Intermediate Hamiltonians for a charge screened by an exponential cloud

In the continuum in three dimensions, H = −½∇² + V(r) in atomic units, with V(r) = −(1/r + 0.02)e^(−0.04r). Bound the lowest level E with ℓ = 1, by splitting off a solvable Coulomb Hamiltonian H₀ and projecting the rest on N functions. Errors, in brackets, are relative to the binding energy.

Bounds are rounded outwards (lower ones down, upper ones up), and the Sturmians' κ and Z in the safe direction. Errors come from the printed numbers.

Write H = H₀ + W with W > 0. By Cauchy–Schwarz, W ≥ Σ|i⟩(B⁻¹)ᵢⱼ⟨j| for any N functions, where Bᵢⱼ = ⟨i|1/W|j⟩. Bazley takes H₀'s lowest eigenstates, so the levels are bounded below by those of an N×N matrix, but capped at the first level of H₀ that is left out. Ritz's upper bound uses ⟨i|W|j⟩ in place of B⁻¹. Integrals and eigenvalues are enclosed in interval arithmetic, and errors are measured from the middle of a validated node count's interval. The tables give that matrix's lowest eigenvalue, the cap, and the resulting bounds.

For ℓ = 1, −0.105139782 < E < −0.105139780, and the next level is between −0.03627266 and −0.03627265. The base potential −1/r leaves W = 1/r + (−1/r − 0.02)e^(−0.04r). H₀'s levels begin −1/8, −1/18 and −1/32, and its first two reduced radial functions are r²e^(−r/2) and (1 − r/6)r²e^(−r/3). In the first, ⟨1/W⟩ ≈ 50.35328, whose inverse 0.01985968 replaces ⟨W⟩ = 235969/11881376 ≈ 0.0198604. For N = 2, with normalized functions, B ≈ [[50.353278, −0.27489714], [−0.27489714, 51.868072]] and B⁻¹ ≈ [[0.019860255, 0.00010525796], [0.00010525796, 0.019280241]].
N | matrix's lowest | cap | lower | Ritz | lower, next level
1 | −0.105140320 | −1/18 | −0.10514032 (0.00051%) | −0.10513958 (0.00019%) | −0.0556 (53%)
2 | −0.105139906 | −1/32 | −0.10513991 (0.00012%) | −0.105139754 (0.000026%) | −0.0362752 (0.0070%)
3 | −0.1051398538 | −0.02 | −0.105139854 (0.000069%) | −0.105139767 (0.000013%) | −0.03627356 (0.0025%)

Bound Coulomb states are not complete, but the Sturmians Sₙ, which are r² e^(−κr) times Laguerre polynomials orthonormal in the weight 1/r, are. With a base −Z/r, they make H₀ + ½κ² diagonal, with entries κ(n + 2) − Z for n = 0, 1, …. Projecting W on Sₙ/r then proves E ≥ −½κ² if that diagonal plus B⁻¹ is positive, and no omitted entry is negative. Any Z ≥ 1 keeps W positive, and Z is taken about as large as the omitted entries allow. The Ritz column uses its own κ, at which −½κ² is its result. For N = 1, κ = 0.458606 and Z = 1.37 give the entries −0.452788 and 0.005818, and B⁻¹ ≈ 0.4527896 lifts the first to 1.6×10⁻⁶. For N = 2, κ = 0.45856264 and Z = 1.83 give the entries −0.91287472, −0.45431208 and 0.00425056. Then B ≈ [[1.0933645733, 0.048871060174], [0.048871060174, 1.0506513292]], and the sum [[0.003638836, −0.04263164], [−0.04263164, 0.4994615]] has determinant 1.8×10⁻⁹.
N | κ | Z | lower | Sturmian Ritz | time
1 | 0.458606 | 1.37 | −0.105160 (0.019%) | −0.10419 (0.90%) | 50 ms
2 | 0.45856264 | 1.83 | −0.105139848 (0.000064%) | −0.1051299 (0.0094%) | 0.1 s
From below, two Sturmians beat the best result with three bound states.